An electron in a fourfold-symmetric island with 13 facets

In nm, the crystal is cut out by z ≥ 0, x + y ≤ 5, x + z ≤ 5 and x + y + z ≤ 7, with their images under x → −x, y → −y and x ↔ y. Bound the lowest eigenvalue λ of the continuum −∇² with hard walls, and the confinement energy 38.1λ/m meV for an effective mass of m = 0.067 electron masses.

Bounds are rounded outwards (lower ones down, upper ones up). Gaps, percentages and energies in meV come from the printed bounds.

facet | copies | corners | area | distance from (0, 0, 2) | copies×area/distance
z = 0 | 1 | (0, −5, 0), (5, 0, 0), (0, 5, 0), (−5, 0, 0) | 50 | 2 | 25
x + y = 5 | 4 | (5, 0, 0), (0, 5, 0), (2, 3, 2), (3, 2, 2) | 6√2 | 5√2/2 | 48/5
x + z = 5 | 4 | (3, −2, 2), (5, 0, 0), (3, 2, 2), (2, 2, 3), (0, 0, 5), (2, −2, 3) | 12√2 | 3√2/2 | 32
x + y + z = 7 | 4 | (3, 2, 2), (2, 3, 2), (2, 2, 3) | √3/2 | 5√3/3 | 6/5

The volume is 100/3 + 40 + 48 + 10/3 = 374/3, and a ball of that volume has a lower level (Faber–Krahn), so λ ≥ 1.027. A trial state that is constant on scaled copies of the surface gives λ ≤ π²Σ(area/distance)/(3×volume) ≈ π²×67.800/(3×124.67), at most 1.790.

The section at height z has the area S = 50 − 4z² for 0 ≤ z ≤ 2, 82 − 28z + 2z² for 2 ≤ z ≤ 3 and 100 − 40z + 4z² for 3 ≤ z ≤ 5. By Faber–Krahn in the plane it costs at least V = (2.4048255…)²π/S, so the lowest level of −f″ + Vf is a lower bound. With each slab's least V, integrate −f″ + Vf = 1.15f downwards from f(5) = 0:

down to z | largest S | V ≥ | −f′/f
4.75 | 0.2500 | 72.6 | 8.70
4.5 | 1.000 | 18.1 | 4.51
4.25 | 2.250 | 8.07 | 3.03
4 | 4.000 | 4.54 | 2.24
3.75 | 6.250 | 2.90 | 1.73
3.5 | 9.000 | 2.01 | 1.36
3.25 | 12.25 | 1.48 | 1.08
3 | 16.00 | 1.13 | 0.845
2.75 | 20.13 | 0.902 | 0.646
2.5 | 24.50 | 0.741 | 0.467
2.25 | 29.13 | 0.623 | 0.298
2 | 34.00 | 0.534 | 0.132
1.75 | 37.75 | 0.481 | −0.036
1.5 | 41.00 | 0.443 | −0.217
1.25 | 43.75 | 0.415 | −0.428
1 | 46.00 | 0.394 | −0.695
0.75 | 47.75 | 0.380 | −1.08
0.5 | 49.00 | 0.370 | −1.77
0.25 | 49.75 | 0.365 | −3.57
0 | 50.00 | 0.363 | −40

With no node, λ ≥ 1.15. Among states even under x → −x and y → −y, Liu's Crouzeix–Raviart bound (9714 faces) puts the first two levels above 1.25 and 2.55. Given the second, Lehmann–Goerisch turns each Ritz upper bound into a lower one, here with polynomials on 79 tetrahedra:

degree | functions | lower | upper | gap/upper | time
2 | 77 | 1.346 | 1.421 | 5.3% | 20 ms
3 | 289 | 1.3830 | 1.3853 | 0.17% | 40 ms
4 | 722 | 1.38412 | 1.38445 | 0.024% | 90 ms
6 | 2567 | 1.384292 | 1.384329 | 0.0027% | 0.6 s

With 1.384292 ≤ λ ≤ 1.384329, the energy is 787.186 to 787.208 meV, of which Faber–Krahn proves 74% and the slices 83%. The lowest level that is odd under x → −x lies in [2.3290, 2.3301], by the same method, so it is 537.19 to 537.85 meV higher.